Do the charges −1, −0.95 and 1 bind at masses 1, 0.8 and 0.1?

In the 3D continuum (ħ = 1), three particles with masses 1, 0.8 and 0.1 and charges −1, −0.95 and 1 have
H = p₁²/2 + 5p₂²/8 + 5p₃² + 0.95/r₁₂ − 1/r₁₃ − 0.95/r₂₃.
E is the bottom of the spectrum at zero total momentum.

Final and intermediate bounds are rounded outwards (lower ones down, upper ones up), with their coefficients rounded in the safe direction. Percentages come from the printed numbers.

1. The threshold. The atom 13 has reduced mass 1/11 and energy −1/22 and the atom 23 has reduced mass 4/45 and energy −361/9000, so binding means E < −1/22 ≈ −0.045455.

2. One exponential. Any state's mean energy bounds E from above. Put r₁₂ = x + y, r₁₃ = x + z, r₂₃ = y + z, with volume r₁₂r₁₃r₂₃ dx dy dz. For the weight exp(−αx − βy − γz), let Π = αβγ. In units of 1/Π³, the overlap (the integral of 1) is 2(α + β + γ)(αβ + αγ + βγ) − 4Π, and the integral of 1/r₁₂ is 2α²β² + (α + β + γ)Π. By parts, ψ = e^(−F) has ⟨p²⟩ = ⟨∇²F⟩/2. Between two exponentials with exponents a, b and a′, b′ at a particle, its p² gives (a + b)(a′ + b′) − (ab′ + a′b)(1 − cos θ), with θ the angle there, and the integral of 1 − cos θ₁ is 4α²(β + γ). Take ψ = exp(−r₁₂/2 − 13r₁₃/2).
ψ² has (α, β, γ) = (14, 1, 13), Π = 182 and overlap 2·28·209 − 4·182 = 10976. 1/r₁₂ gives 2·14² + 5096 = 5488, 1/r₁₃ gives 2·182² + 5096 = 71344 and 1/r₂₃ gives 2·13² + 5096 = 5434.
Then p₁² gives (1/2)·5488 + (13/2)·71344 = 466480, p₂² gives (1/2)·5488 = 2744 and p₃² gives (13/2)·71344 = 463736. The kinetic energy is (1/2)·466480 + (5/8)·2744 + 5·463736 = 2553635 and the net attraction is −0.95·5488 + 71344 + 0.95·5434 = 71292.7.
Multiplying the exponents by λ gives ⟨H⟩ ≤ 232.657λ² − 6.49532λ. At λ ≈ 0.01396, E ≤ −6.49532²/(4·232.657) ≤ −0.045334. That is 0.27% above −1/22.

3. Two exponentials. Take ψ = φ + 0.8χ, with φ = exp(−r₁₂ − 8r₁₃ − r₂₃) and χ = exp(−3r₁₃ − 8r₂₃).
φ² has (α, β, γ) = (18, 4, 18), Π = 1296 and overlap 2·40·468 − 4·1296 = 32256. 1/r₁₂ gives 2·72² + 51840 = 62208, 1/r₁₃ gives 2·324² + 51840 = 261792 and 1/r₂₃ gives 2·72² + 51840 = 62208.
Then p₁² gives 62208 + 8·261792 = 2156544, p₂² gives 62208 + 62208 = 124416 and p₃² gives 8·261792 + 62208 = 2156544. The kinetic energy is (1/2)·2156544 + (5/8)·124416 + 5·2156544 = 11938752 and the net attraction is −0.95·62208 + 261792 + 0.95·62208 = 261792.
φχ has (α, β, γ) = (12, 10, 20), Π = 2400 and overlap 2·42·560 − 4·2400 = 37440. 1/r₁₂ gives 2·120² + 100800 = 129600, 1/r₁₃ gives 2·240² + 100800 = 216000 and 1/r₂₃ gives 2·200² + 100800 = 180800. The three 1 − cos θ give 17280, 12800 and 35200.
Then p₁² gives 27·37440 − 3·17280 = 959040, p₂² gives 16·37440 − 8·12800 = 496640 and p₃² gives 99·37440 − 67·35200 = 1348160. The kinetic energy is (1/2)·959040 + (5/8)·496640 + 5·1348160 = 7530720 and the net attraction is −0.95·129600 + 216000 + 0.95·180800 = 264640.
χ² has (α, β, γ) = (6, 16, 22), Π = 2112 and overlap 2·44·580 − 4·2112 = 42592. 1/r₁₂ gives 2·96² + 92928 = 111360, 1/r₁₃ gives 2·132² + 92928 = 127776 and 1/r₂₃ gives 2·352² + 92928 = 340736.
Then p₁² gives 3·127776 = 383328, p₂² gives 8·340736 = 2725888 and p₃² gives 3·127776 + 8·340736 = 3109216. The kinetic energy is (1/2)·383328 + (5/8)·2725888 + 5·3109216 = 17441424 and the net attraction is −0.95·111360 + 127776 + 0.95·340736 = 345683.2.
Relative to φ², the other two have the weights 1.6·(27/50)³ = 0.2519424 and 0.64·(27/44)³ ≈ 0.1478813. The sums are about 47987.28 for the norm, 16415320 for the kinetic energy and 379586.1 for the attraction.
Multiplying the exponents by λ gives ⟨H⟩ ≤ 342.077λ² − 7.91013λ. At λ ≈ 0.01156, E ≤ −7.91013²/(4·342.077) ≤ −0.045728.

Result: E ≤ −0.045728. The system is bound by at least 0.045728 − 1/22 ≥ 0.000273, or about 0.60% of the atom's binding energy, which step 2's state missed. A large basis gives −0.048153 (uncertified), so the proof finds about 10% of the binding.
Step 3's state has ⟨1/r₁₂⟩ ≤ 0.0269, ⟨1/r₁₃⟩ ≈ 0.0807 and ⟨1/r₂₃⟩ ≈ 0.0381. So it stays below −1/22 while the coefficient of 1/r₁₂ is under 0.95 + 0.000273/0.0269 ≥ 0.960.

Second case. Three particles with masses 1, 0.8 and 0.1 and charges −1, −1.05 and 1 have
H = p₁²/2 + 5p₂²/8 + 5p₃² + 1.05/r₁₂ − 1/r₁₃ − 1.05/r₂₃.

1. The threshold. The atom 13 has reduced mass 1/11 and energy −1/22 and the atom 23 has reduced mass 4/45 and energy −0.049, so binding means E < −0.049. Far away, particle 1 feels 1/(20r), so any binding has to come from short distances.

2. One exponential. Take ψ = exp(−r₁₂/2 − 13r₂₃/2).
ψ² has (α, β, γ) = (1, 14, 13), Π = 182 and overlap 2·28·209 − 4·182 = 10976. 1/r₁₂ gives 2·14² + 5096 = 5488, 1/r₁₃ gives 2·13² + 5096 = 5434 and 1/r₂₃ gives 2·182² + 5096 = 71344.
Then p₁² gives (1/2)·5488 = 2744, p₂² gives (1/2)·5488 + (13/2)·71344 = 466480 and p₃² gives (13/2)·71344 = 463736. The kinetic energy is (1/2)·2744 + (5/8)·466480 + 5·463736 = 2611602 and the net attraction is −1.05·5488 + 5434 + 1.05·71344 = 74582.8.
Multiplying the exponents by λ gives ⟨H⟩ ≤ 237.938λ² − 6.79508λ. At λ ≈ 0.01428, E ≤ −6.79508²/(4·237.938) ≤ −0.048513. That is 0.99% above −0.049.

3. Two exponentials. Take ψ = φ + χ/2, with φ = exp(−10r₁₃ − 4r₂₃) and χ = exp(−r₁₂ − 10r₂₃).
φ² has (α, β, γ) = (20, 8, 28), Π = 4480 and overlap 2·56·944 − 4·4480 = 87808. 1/r₁₂ gives 2·160² + 250880 = 302080, 1/r₁₃ gives 2·560² + 250880 = 878080 and 1/r₂₃ gives 2·224² + 250880 = 351232.
Then p₁² gives 10·878080 = 8780800, p₂² gives 4·351232 = 1404928 and p₃² gives 10·878080 + 4·351232 = 10185728. The kinetic energy is (1/2)·8780800 + (5/8)·1404928 + 5·10185728 = 56197120 and the net attraction is −1.05·302080 + 878080 + 1.05·351232 = 929689.6.
φχ has (α, β, γ) = (11, 15, 24), Π = 3960 and overlap 2·50·789 − 4·3960 = 63060. 1/r₁₂ gives 2·165² + 198000 = 252450, 1/r₁₃ gives 2·264² + 198000 = 337392 and 1/r₂₃ gives 2·360² + 198000 = 457200. The three 1 − cos θ give 18876, 31500 and 59904.
Then p₁² gives 10·63060 − 10·18876 = 441840, p₂² gives 44·63060 − 4·31500 = 2648640 and p₃² gives 140·63060 − 100·59904 = 2838000. The kinetic energy is (1/2)·441840 + (5/8)·2648640 + 5·2838000 = 16066320 and the net attraction is −1.05·252450 + 337392 + 1.05·457200 = 1104759/2.
χ² has (α, β, γ) = (2, 22, 20), Π = 880 and overlap 2·44·524 − 4·880 = 42592. 1/r₁₂ gives 2·44² + 38720 = 42592, 1/r₁₃ gives 2·40² + 38720 = 41920 and 1/r₂₃ gives 2·440² + 38720 = 425920.
Then p₁² gives 42592, p₂² gives 42592 + 10·425920 = 4301792 and p₃² gives 10·425920 = 4259200. The kinetic energy is (1/2)·42592 + (5/8)·4301792 + 5·4259200 = 24005916 and the net attraction is −1.05·42592 + 41920 + 1.05·425920 = 444414.4.
Relative to φ², the other two have the weights (112/99)³ ≈ 1.4479331 and (1/4)·(56/11)³ ≈ 32.985725. The sums are about 1584043 for the norm, 871312600 for the kinetic energy and 16388830 for the attraction.
Multiplying the exponents by λ gives ⟨H⟩ ≤ 550.057λ² − 10.3462λ. At λ ≈ 0.009405, E ≤ −10.3462²/(4·550.057) ≤ −0.048651.

Result: E ≤ −0.049, the threshold itself. The trial states reach only −0.048651, so they fail to prove binding. A large basis reaches −0.051094 (uncertified).